Testing the textbook uncertainty estimate for a Coulomb-plus-quadratic potential in two dimensions

(a) A particle in two dimensions has H = −∇² + V with V = r²/4 − 2/r (ħ²/2m = 1). E₀ is its lowest energy. The kinetic energy here is at least 1/⟨r²⟩. Let C be the minimum over s > 0 of F = 1/s² + V(s). Prove or refute the claim E₀ ≥ C.
(b) As in (a), with V = r² − 2/r.
(c) As in (a), with V = 4r² − 2/r.

Bounds, including those on C, are rounded outwards (lower ones down, upper ones up). Gaps and percentages come from the rounded numbers as printed.

(a) The ground state has no node, so work among radial states. Here ∇²ψ = ψ″ + ψ′/r, with weight r.

Jensen's inequality would settle it if V were convex in r², but −2/r is concave in it. Here F = s²/4 − 2/s + 1/s², and
  s²(F + 4/5) = s⁴/4 + 4s²/5 − 2s + 1 = (s − 4/5)²(s²/4 + 2s/5 + 119/225) + (169/225)(s − 61/65)² ≥ 0
while F(1) = 1/4 − 2 + 1 = −3/4 = −0.75. So C is at most that, and at least −4/5 = −0.8.

The state ψ = e^(−ar) has ⟨rⁿ⁺¹⟩/⟨rⁿ⟩ = (n + 2)/(2a), and kinetic energy a². So ⟨H⟩ = a² + 3/(8a²) − 4a, which has a minimum near a = 2.04, and a = 2 gives E₀ ≤ 4 + 3/32 − 8 = −125/32 < −3.906. That is less than C, so the claim is false.

A valid lower bound. For real W(r), integrating ‖ψ′ + Wψ‖² by parts gives H = A†A + U, with A = d/dr + W and U = V + div W − W², where div W = W′ + W/r (it is enough to treat ψ that vanish near r = 0). As A†A ≥ 0, E₀ ≥ inf U, and a number lies under U if the difference can be written with no negative term. With W = br + a, U = (1/4 − b²)r² − 2abr + 2b − a² + (a − 2)/r, and inf U is largest near a = 2.00 and b = 0.0607. For W = r/20 + 2,
  div W = 1/10 + 2/r and W² = r²/400 + r/5 + 4
  U = 99r²/400 − r/5 − 39/10
  U + 3901/990 = 99r²/400 − r/5 + 4/99 = (99/400)(r − 40/99)² ≥ 0
so E₀ ≥ −3901/990 > −3.941.

So −3.941 ≤ E₀ ≤ −3.906, a gap of 0.84% of the kinetic energy (4.17). Numerically (uncertified) E₀ ≈ −3.9103. On the same scale the lower bound misses it by 0.74%, and the upper by 0.10%. C ≈ −0.7886 lies above the numerical E₀ by 75% of that scale.

(b) Jensen's inequality would settle it if V were convex in r², but −2/r is concave in it. Here F = s² − 2/s + 1/s², and
  s²(F + 1/3) = s⁴ + s²/3 − 2s + 1 = (s² − 1/2)² + (4/3)(s − 3/4)² ≥ 0
while F(2/3) = 4/9 − 3 + 9/4 = −11/36 < −0.305. So C is at most that, and at least −1/3 > −0.334.

The state ψ = e^(−ar) has ⟨rⁿ⁺¹⟩/⟨rⁿ⟩ = (n + 2)/(2a), and kinetic energy a². So ⟨H⟩ = a² + 3/(2a²) − 4a, which has a minimum near a = 2.15, and a = 2 gives E₀ ≤ 4 + 3/8 − 8 = −29/8 = −3.625. That is less than C, so the claim is false.

A valid lower bound. With W = br + a, U = (1 − b²)r² − 2abr + 2b − a² + (a − 2)/r, and inf U is largest near a = 2.00 and b = 0.225. For W = r/4 + 2,
  div W = 1/2 + 2/r and W² = r²/16 + r + 4
  U = 15r²/16 − r − 7/2
  U + 113/30 = 15r²/16 − r + 4/15 = (15/16)(r − 8/15)² ≥ 0
so E₀ ≥ −113/30 > −3.767.

So −3.767 ≤ E₀ ≤ −3.625, a gap of 3.1% of the kinetic energy (4.56). Numerically (uncertified) E₀ ≈ −3.6724. On the same scale the lower bound misses it by 2.1%, and the upper by 1.0%. C ≈ −0.3305 lies above the numerical E₀ by 73% of that scale.

(c) Jensen's inequality would settle it if V were convex in r², but −2/r is concave in it. Here F = 4s² − 2/s + 1/s², and
  s²(F − 13/15) = 4s⁴ − 13s²/15 − 2s + 1 = 4(s² − 1/3)² + (9/5)(s − 5/9)² ≥ 0
while F(3/5) = 36/25 − 10/3 + 25/9 = 199/225 < 0.89. So C is at most that, and at least 13/15 > 0.86.

The state ψ = e^(−ar) has ⟨rⁿ⁺¹⟩/⟨rⁿ⟩ = (n + 2)/(2a), and kinetic energy a². So ⟨H⟩ = a² + 6/a² − 4a, which has a minimum near a = 2.42, and a = 5/2 gives E₀ ≤ 25/4 + 24/25 − 10 = −279/100 = −2.79. That is less than C, so the claim is false.

A valid lower bound. With W = br + a, U = (4 − b²)r² − 2abr + 2b − a² + (a − 2)/r, and inf U is largest near a = 2.00 and b = 0.743. For W = 2r/3 + 2,
  div W = 4/3 + 2/r and W² = 4r²/9 + 8r/3 + 4
  U = 32r²/9 − 8r/3 − 8/3
  U + 19/6 = 32r²/9 − 8r/3 + 1/2 = (32/9)(r − 3/8)² ≥ 0
so E₀ ≥ −19/6 > −3.17.

So −3.17 ≤ E₀ ≤ −2.79, a gap of 6.8% of the kinetic energy (5.57). Numerically (uncertified) E₀ ≈ −2.919. On the same scale the lower bound misses it by 4.5%, and the upper by 2.3%. C ≈ 0.869 lies above the numerical E₀ by 68% of that scale.